The magnetization curve of the spin-(5/2, ½, ½) Heisenberg branched chain

Each cell n ∈ ℤ has spins aₙ, bₙ and cₙ of lengths 5/2, ½ and ½ (ħ = 1), and

H = H₀ − h Sᶻ_total, with H₀ = Σₙ [aₙ·cₙ + cₙ·aₙ₊₁ + aₙ·bₙ].

Bound M, the ground state's Sᶻ per cell, for h ≥ 0.

Bounds on energies, M and h are rounded outwards (lower ones down, upper ones up). Widths come from the printed bounds.

Let e(h) be the ground-state energy per cell. At h = 2.5, the translates of

K = a₂·c₂ + 0.75 c₁·a₂ + 0.25 c₂·a₃ + a₂·b₂ − 2.5 aᶻ₂ − 2.5 bᶻ₂ − 1.25 cᶻ₁ − 1.25 cᶻ₂

add up to H. The lowest sectors of K begin at −8.383 for total Sᶻ = 3/2 (36 states), −8.450 for 5/2 (28), −8.502 for 7/2 (20) and −8.358 for 9/2 (12). So e(2.5) ≥ −8.502.

Below, L ≤ e comes in the same way from clusters of up to seven spins, with the best added operator that cancels between translates. These are separate certificates, which are not printed, and L(2.5) = −8.4144 improves on the bound from K. A matrix-product state with ⟨H₀⟩ ≤ ε and magnetization m (both rounded safely) gives e ≤ U = ε − hm, rounded up. Reversing all spins shows that M ≥ 0 for h > 0. A ground state at h is a trial state at h′, so (h′ − h)M ≤ U(h) − L(h′), and the best h′ on each side gives the last column. A cluster certificate proves M = 3.5 for h > 6.159.

h | ε | m | U | L | proved M
0 | −4.6544 | 1.5 | −4.6544 | −4.681 | within ±1.51
0.5 | −4.6544 | 1.5 | −5.4044 | −5.421 | 1.446 to 1.505
1 | −4.6544 | 1.5 | −6.1544 | −6.166 | 1.473 to 1.507
1.5 | −4.6544 | 1.5 | −6.9044 | −6.9135 | 1.483 to 1.510
2 | −4.6544 | 1.5 | −7.6544 | −7.6632 | 1.488 to 1.520
2.5 | −4.6544 | 1.5 | −8.4044 | −8.4144 | 1.49 to 1.92
3 | −2.3627 | 2.3239 | −9.3344 | −9.363 | 1.84 to 2.51
3.5 | −1.8295 | 2.5 | −10.5795 | −10.591 | 2.433 to 2.508
4 | −1.8295 | 2.5 | −11.8295 | −11.8367 | 2.477 to 2.516
4.5 | −1.8295 | 2.5 | −13.0795 | −13.0871 | 2.48 to 2.59
5 | −1.0973 | 2.6481 | −14.3378 | −14.374 | 2.50 to 2.87
5.5 | 0.4187 | 2.938 | −15.7403 | −15.771 | 2.73 to 3.14
6 | 2.1327 | 3.235 | −17.2773 | −17.308 | 3.01 to 3.45
6.5 | 3.75 | 3.5 | −19 | −19 | 3.5

The trial energy −4.6544 − 1.5h exceeds L(0) by at most 0.0266 and L(2.5) by at most 0.01, so 1.5 − 0.0266/h ≤ M ≤ 1.5 + 0.01/(2.5 − h) in between. For 0.625 ≤ h ≤ 1.875, this keeps M within 1.457 to 1.516, where 3/2 is 3/7 of saturation. The trial state at h = 0 has, averaged over n, ⟨aᶻₙ⟩ = 2.244, ⟨bᶻₙ⟩ = −0.352, ⟨cᶻₙ⟩ = −0.392, ⟨aₙ·cₙ⟩ = −1.459, ⟨cₙ·aₙ₊₁⟩ = −1.459 and ⟨aₙ·bₙ⟩ = −1.736.

The trial energy −1.8295 − 2.5h exceeds L(3) by at most 0.0335 and L(4.5) by at most 0.0076, so 2.5 − 0.0335/(h − 3) ≤ M ≤ 2.5 + 0.0076/(4.5 − h) in between. For 3.75 ≤ h ≤ 4.25, this keeps M within 2.455 to 2.531, where 5/2 is 5/7 of saturation. The trial state at h = 3.5 has, averaged over n, ⟨aᶻₙ⟩ = 2.372, ⟨bᶻₙ⟩ = 0.480, ⟨cᶻₙ⟩ = −0.353, ⟨aₙ·cₙ⟩ = −1.429, ⟨cₙ·aₙ₊₁⟩ = −1.429 and ⟨aₙ·bₙ⟩ = 1.029.

At h = 1.5, the rows 0.5 and 2.5 give (−5.421 + 6.9044)/1 ≤ M ≤ (−6.9044 + 8.4144)/1. That interval depends on the cluster (a run of sites in the order a₁, b₁, c₁, a₂, …) as follows. The row c₁…a₃ beats the −8.502 of K on the same cluster, because K has only simple weights and no other added operator.

best of up to three clusters of each length, by the sum of both L | L(0.5) | L(2.5) | M(1.5) | width, as a part of saturation | time
a₁…a₂ | −5.474 | −8.721 | 1.43 to 1.82 | 11% | 0.2 s
c₁…a₃ | −5.44 | −8.483 | 1.46 to 1.58 | 3.4% | 0.4 s
b₁…a₃ | −5.439 | −8.439 | 1.465 to 1.535 | 2.0% | 0.8 s
first table (up to 7 spins) | −5.421 | −8.4144 | 1.483 to 1.510 | 0.77% | 6 s

The rounded table can't prove an exactly flat plateau, but it limits how wide one can be. A state of magnetization M has ⟨H₀⟩ ≥ L + hM for every row of the first table. To be a ground state it must lie at or below every trial energy, which is possible only between the fields listed here for chosen values of M.

M | ⟨H₀⟩ ≥ | lowest h | highest h
1/2 | −4.681 | 0 | (−4.6544 + 4.681)/(1.5 − 0.5) ≤ 0.03
3/2 | −4.6632 | 0 | (−2.3627 + 4.6632)/(2.3239 − 1.5) ≤ 2.80
5/2 | −1.8367 | (−1.8367 + 2.3627)/(2.5 − 2.3239) ≥ 2.98 | (−1.0973 + 1.8367)/(2.6481 − 2.5) ≤ 5.00